Two-sided bounds on the three lowest P° levels of charges −1, −1/2, +4 with masses 2, 1, ∞

Particles 1, 2 and 3 have charges −1, −1/2, +4 and masses 2, 1, ∞, and move in continuous space. With ħ = 1,
H = p₁²/4 + p₂²/2 − 4/r₁ − 2/r₂ + 0.5/r₁₂,
where r₁ and r₂ are measured from particle 3.
The P° sector has L = 1 and odd parity. Its continuum starts at E∞ = −16, the 1s energy of the pair (1, 3). Enclose its lowest levels E₁ ≤ E₂ ≤ E₃, relative to the binding energies Bₖ = E∞ − Eₖ.

Bounds and the final ranges are rounded outwards (lower ends down, upper ends up). Gaps, shortfalls and percentages in the text come from the printed numbers, unless stated otherwise.

Dropping the repulsion. Removing the positive term 0.5/r₁₂ lowers every level and leaves the hydrogenic energies −16/n₁² − 2/n₂², of which those with both particles above 1s lie in the continuum. So E₁ ≥ −16.5000 (1s2p), E₂ ≥ −16.2223 (1s3p), E₃ ≥ −16.1250 (1s4p) and E₄ ≥ −16.0800 (1s5p). Particle 1's orbital is named first. The radial functions begin 1s ∝ exp(−8r₁), 2p ∝ r₂ exp(−r₂), 3p ∝ r₂(1 − (1/3)r₂) exp(−(2/3)r₂), 4p ∝ r₂(1 − 0.5r₂ + 0.05r₂²) exp(−0.5r₂) and 5p ∝ r₂(1 − 0.6r₂ + 0.096r₂² − 0.00427r₂³) exp(−0.4r₂).

Bazley's projection. Part of the repulsion can be put back: summed over the lowest j of these states, Cauchy–Schwarz gives 1/r₁₂ ≥ Σ |m⟩(D⁻¹)ₘₙ⟨n| with Dₘₙ = ⟨m|r₁₂|n⟩. For 1s2p, 1s3p, 1s4p and 1s5p,
D ≈ [2.51, −0.883, −0.369, −0.223; −0.883, 6.25, −1.88, −0.769; −0.369, −1.88, 11.5, −3.19; −0.223, −0.769, −3.19, 18.3],
0.5D⁻¹ ≈ [0.214, 0.0355, 0.0145, 0.00663; 0.0355, 0.0914, 0.0181, 0.00743; 0.0145, 0.0181, 0.0496, 0.00958; 0.00663, 0.00743, 0.00958, 0.0294],
whose diagonal keeps 86%, 82%, 79% and 74% of their mean repulsions 0.250, 0.111, 0.0625 and 0.0400. Adding such a matrix, unrounded, to the j energies and diagonalizing gives the bounds below, for some of the j tried. States left out keep their energies, and are named in brackets where they set a bound.
j | up to | E₁ ≥ | E₂ ≥ | E₃ ≥ | E₄ ≥
1 | 1s2p | −16.3007 | −16.2223 (1s3p) | −16.1250 (1s4p) | −16.0800 (1s5p)
2 | 1s3p | −16.2958 | −16.1326 | −16.1250 (1s4p) | −16.0800 (1s5p)
3 | 1s4p | −16.2944 | −16.1317 | −16.0800 (1s5p) | −16.0723
4 | 1s5p | −16.2938 | −16.1312 | −16.0736 | −16.0556 (1s6p)
5 | 1s6p | −16.2935 | −16.1309 | −16.0735 | −16.0468
14 | 1s15p | −16.2928 | −16.1304 | −16.0732 | −16.0466

Temple and Lehmann. Take the bound on E₄ as ρ = −16.0466. No level lies between E₃ and ρ, so (H − E₃)(H + 16.0466) ≥ 0. Any ψ with ⟨H⟩ < −16.0466 and variance σ² then gives E₃ ≥ ⟨H⟩ − σ²/(−16.0466 − ⟨H⟩). Temple's bound uses the third Rayleigh–Ritz function, and Lehmann's the function that maximizes the right-hand side, among
ψ = [w₂P(Ω) + w₁P(Ω − 2)] exp(−8r₁ − 0.38r₂) + [w₂P(Ω − 2) + w₁P(Ω − 3)] exp(−8r₁ − 1.7r₂) + [w₂P(Ω − 1) + w₁P(Ω − 2)] exp(−9.2r₁ − 9.2r₂),
where wⱼ = xⱼ + iyⱼ, and each P(n) is any polynomial of degree n in r₁, r₂, r₁₂ (absent for n < 0). For φ = w₂ exp(−8r₁ − 0.38r₂), with θᵢ the angle at particle i,
Hφ/φ ≈ −16.0722 − 1.24/r₂ + 0.5/r₁₂,
[H, r₁₂]φ/φ ≈ −2.5/r₁₂ + 4 cos θ₁ + 0.38 cos θ₂ + w₁/(w₂r₁₂),
so a factor 1 + (1/3)r₁₂ cancels φ's pole at r₁₂ = 0. The table gives the Ritz upper bound, that function's variance, the two lower bounds, and the gap from Lehmann to Ritz.
Ω | terms | Ritz | σ² | Temple | Lehmann | gap/B₃ | seconds
1 | 5 | −0.153 | 85.6 | – | – | – | 0.01
2 | 17 | −16.07029 | 1.38e-4 | −16.0762 | −16.0744 | 0.058 | 0.03
3 | 43 | −16.07032 | 3.73e-5 | −16.0719 | −16.07130 | 0.014 | 0.09
4 | 89 | −16.07032 | 4.77e-6 | −16.07053 | −16.07043 | 0.0016 | 0.3
5 | 161 | −16.070321 | 5.06e-7 | −16.070343 | −16.070333 | 1.7e-4 | 1
6 | 265 | −16.07032145 | 4.21e-8 | −16.0703233 | −16.07032227 | 1.2e-5 | 4
Up to Ω = 1 the Ritz value exceeds −16.0466, so no lower bound is given. Interval arithmetic certifies −16.07032227 ≤ E₃ ≤ −16.07032145, and the upper bound gives the scale B₃ ≈ 0.07032.

A certificate of 10 terms:
ψ = (1 − 0.361r₂ + 0.0229r₂² + 0.000389r₂³) w₂ exp(−8r₁ − 0.38r₂) + (0.0485r₁₂) w₂ exp(−8r₁ − 1.7r₂) + (−3.08r₂² − 2.63r₁r₂ + 6.5r₂r₁₂ + 2.8r₁r₁₂ − 2.17r₁₂²) w₂ exp(−9.2r₁ − 9.2r₂)
has ⟨H⟩ ≈ −16.07029 and σ² ≈ 3.33e-5. Subtracting 3.33e-5/0.02369 gives E₃ ≥ −16.0717, which is 0.020 B₃ short of the upper bound. Refitting without each term in turn, with unrounded coefficients, multiplies the shortfall by 10, 7.0, 2.5, 1.3, 1.8, 1.1, 1.1, 1.4, 1.2, 1.1.

Uncertified moments of three trial functions for E₃, where a cusp is the mean logarithmic slope of ψ at contact:
function | Ritz, Ω = 2 | Lehmann, Ω = 2 | Ritz, Ω = 6
⟨r₁⟩ | 0.1875 | 0.1875 | 0.1875
⟨r₂⟩ | 15.09 | 15.17 | 15.33
⟨r₁₂⟩ | 15.09 | 15.17 | 15.33
⟨1/r₁₂⟩ | 0.09617 | 0.09421 | 0.09375
cusp in r₁ (Kato's value: −8) | −8.000 | −8.000 | −8.000

Level 2. The lower bound on E₃, rounded down, now serves as ρ = −16.0704, with
ψ = [w₂P(Ω) + w₁P(Ω − 2)] exp(−8r₁ − 0.65r₂) + [w₂P(Ω − 2) + w₁P(Ω − 3)] exp(−8r₁ − 2.3r₂) + [w₂P(Ω − 1) + w₁P(Ω − 2)] exp(−9.2r₁ − 9.2r₂). Its first term has Hφ/φ ≈ −16.211 − 0.7/r₂ + 0.5/r₁₂.
Ω | terms | Ritz | σ² | Temple | Lehmann | gap/B₂ | seconds
1 | 5 | −16.1024 | 0.0114 | −16.46 | −16.29 | 1.5 | 0.01
2 | 17 | −16.1236 | 0.00393 | −16.198 | −16.1308 | 0.058 | 0.04
3 | 43 | −16.12496 | 4.02e-4 | −16.1324 | −16.12574 | 0.0062 | 0.2
4 | 89 | −16.125018 | 1.94e-5 | −16.12538 | −16.125071 | 4.2e-4 | 0.4
5 | 161 | −16.1250204 | 7.32e-7 | −16.125034 | −16.1250243 | 3.1e-5 | 1
6 | 265 | −16.12502046 | 3.24e-8 | −16.12502106 | −16.12502073 | 2.2e-6 | 4
At Ω = 2, by the unrounded values, Lehmann gives up about 6.6e-4 in ⟨H⟩ to cut σ² from 0.00393 to 4.10e-4. So −16.12502073 ≤ E₂ ≤ −16.12502046, and the upper bound gives the scale B₂ ≈ 0.1250.

A certificate of 9 terms:
ψ = (1 − 0.16r₂ − 0.0022r₁r₂ + 0.0022r₁r₁₂ − 0.0054r₂³ + 0.0000015r₁r₂r₁₂) w₂ exp(−8r₁ − 0.65r₂) + (−0.081 − 0.2r₂ + 0.12r₁₂) w₂ exp(−8r₁ − 2.3r₂)
has ⟨H⟩ ≈ −16.12487 and σ² ≈ 1.10e-4. Subtracting 1.10e-4/0.05447 gives E₂ ≥ −16.1269, which is 0.015 B₂ short of the upper bound. Refitted without each term in turn, the shortfall grows by factors of 13, 3.7, 1.0, 1.0, 36, 1.0, 1.2, 1.3, 2.6.

Lehmann's bound on E₂ at Ω = 4, with other proved values of ρ, each rounded down, and its shortfall from the upper bound −16.12502046:
level that ρ bounds, and how | ρ | E₂ ≥ | shortfall/B₂
E₃, no repulsion | −16.125 | −16.29 | 1.3
E₃, Bazley, j = 14 | −16.0732 | −16.125075 | 4.4e-4
E₃, as above | −16.0704 | −16.125071 | 4.0e-4
Lehmann's method can also skip a level. Bazley gives E₄ ≥ −16.0466, and if (H − E)(H + 16.0466) is negative on a two-dimensional space, then two levels lie in between, so E₂ > E. At Ω = 4 that gives E₂ ≥ −16.125057, and cuts the shortfall from 4.0e-4 to 2.9e-4 B₂.

Level 1. The lower bound on E₂, rounded down, now serves as ρ = −16.126, with
ψ = [w₂P(Ω) + w₁P(Ω − 2)] exp(−8r₁ − 1.3r₂) + [w₂P(Ω − 1) + w₁P(Ω − 2)] exp(−9.2r₁ − 9.2r₂). Its first term has Hφ/φ ≈ −16.845 + 0.6/r₂ + 0.5/r₁₂.
Ω | terms | Ritz | σ² | Temple | Lehmann | gap/B₁ | seconds
0 | 1 | −16.1303 | 0.173 | −57 | −57 | 150 | 0.01
1 | 5 | −16.2578 | 0.0551 | −16.68 | −16.353 | 0.34 | 0.01
2 | 16 | −16.2774 | 0.0215 | −16.42 | −16.288 | 0.038 | 0.04
3 | 38 | −16.2807 | 0.00506 | −16.314 | −16.2821 | 0.0050 | 0.1
4 | 75 | −16.28124 | 9.48e-4 | −16.2874 | −16.28141 | 6.0e-4 | 0.3
5 | 131 | −16.281305 | 1.19e-4 | −16.28208 | −16.281323 | 6.4e-5 | 0.9
6 | 210 | −16.2813111 | 1.51e-5 | −16.281409 | −16.2813130 | 6.8e-6 | 2
At Ω = 2, by the unrounded values, Lehmann gives up about 0.0033 in ⟨H⟩ to cut σ² from 0.0215 to 0.00197. So −16.2813130 ≤ E₁ ≤ −16.2813111, and the upper bound gives the scale B₁ ≈ 0.2813.

A certificate of 8 terms:
ψ = (1 + 0.82r₂ − 0.12r₁r₂ + 0.12r₁r₁₂ + 0.079r₂³ − 0.00078r₁r₁₂²) w₂ exp(−8r₁ − 1.3r₂) + (0.14 + 4.7r₂r₁₂) w₂ exp(−9.2r₁ − 9.2r₂)
has ⟨H⟩ ≈ −16.27985 and σ² ≈ 6.42e-4. Subtracting 6.42e-4/0.15385 gives E₁ ≥ −16.2841, which is 0.0099 B₁ short of the upper bound. Refitted without each term in turn, the shortfall grows by factors of 39, 27, 1.8, 1.8, 22, 1.0, 1.3, 1.6.

Where the slack in E₁ is. By quadrature, each range of the larger distance holds these shares of the Ritz function's probability and variance:
max(r₁, r₂) | probability at Ω = 4 | σ² at Ω = 2 | σ² at Ω = 4
below 0.06 | < 0.1% | 4.8% | 11.6%
0.06 to 0.5 | 0.1% | 72.8% | 73.0%
0.5 to 3 | 46.9% | 18.1% | 12.2%
3 to 8 | 52.4% | 4.1% | 2.1%
above 8 | 0.6% | 0.2% | 1.1%

Bazley's slack. At j = 14, with an eigenvector of about 0.974 1s2p − 0.22 1s3p − 0.053 1s4p − 0.026 1s5p + …, the bound E₁ ≥ −16.2928 falls short of the best upper bound by 0.041 B₁. By the unrounded bounds, adding the single state 2s2p recovers 0.017% of the shortfall, 2p2s 0.47%, 2p3s 0.0048%, 2p3d 0.27% and 3s2p 0.0020%. Adding 2s3p recovers under 0.001%. These gains needn't add, and these states together recover 0.79%.

What follows. Far out, particle 2 feels −1.5/r, so B = 1.125/ν² defines an effective quantum number ν. The last 3 columns show how far each lower bound falls short of the best upper one, divided by that level's scale.
k | Bₖ | ν | no repulsion | Bazley | Lehmann
1 | 0.2813111 to 0.2813130 | 1.99977 to 1.99979 | 0.78 | 0.041 | 6.8e-6
2 | 0.12502046 to 0.12502073 | 2.99975 to 2.99976 | 0.78 | 0.043 | 2.2e-6
3 | 0.07032145 to 0.07032227 | 3.99972 to 3.99975 | 0.78 | 0.041 | 1.2e-5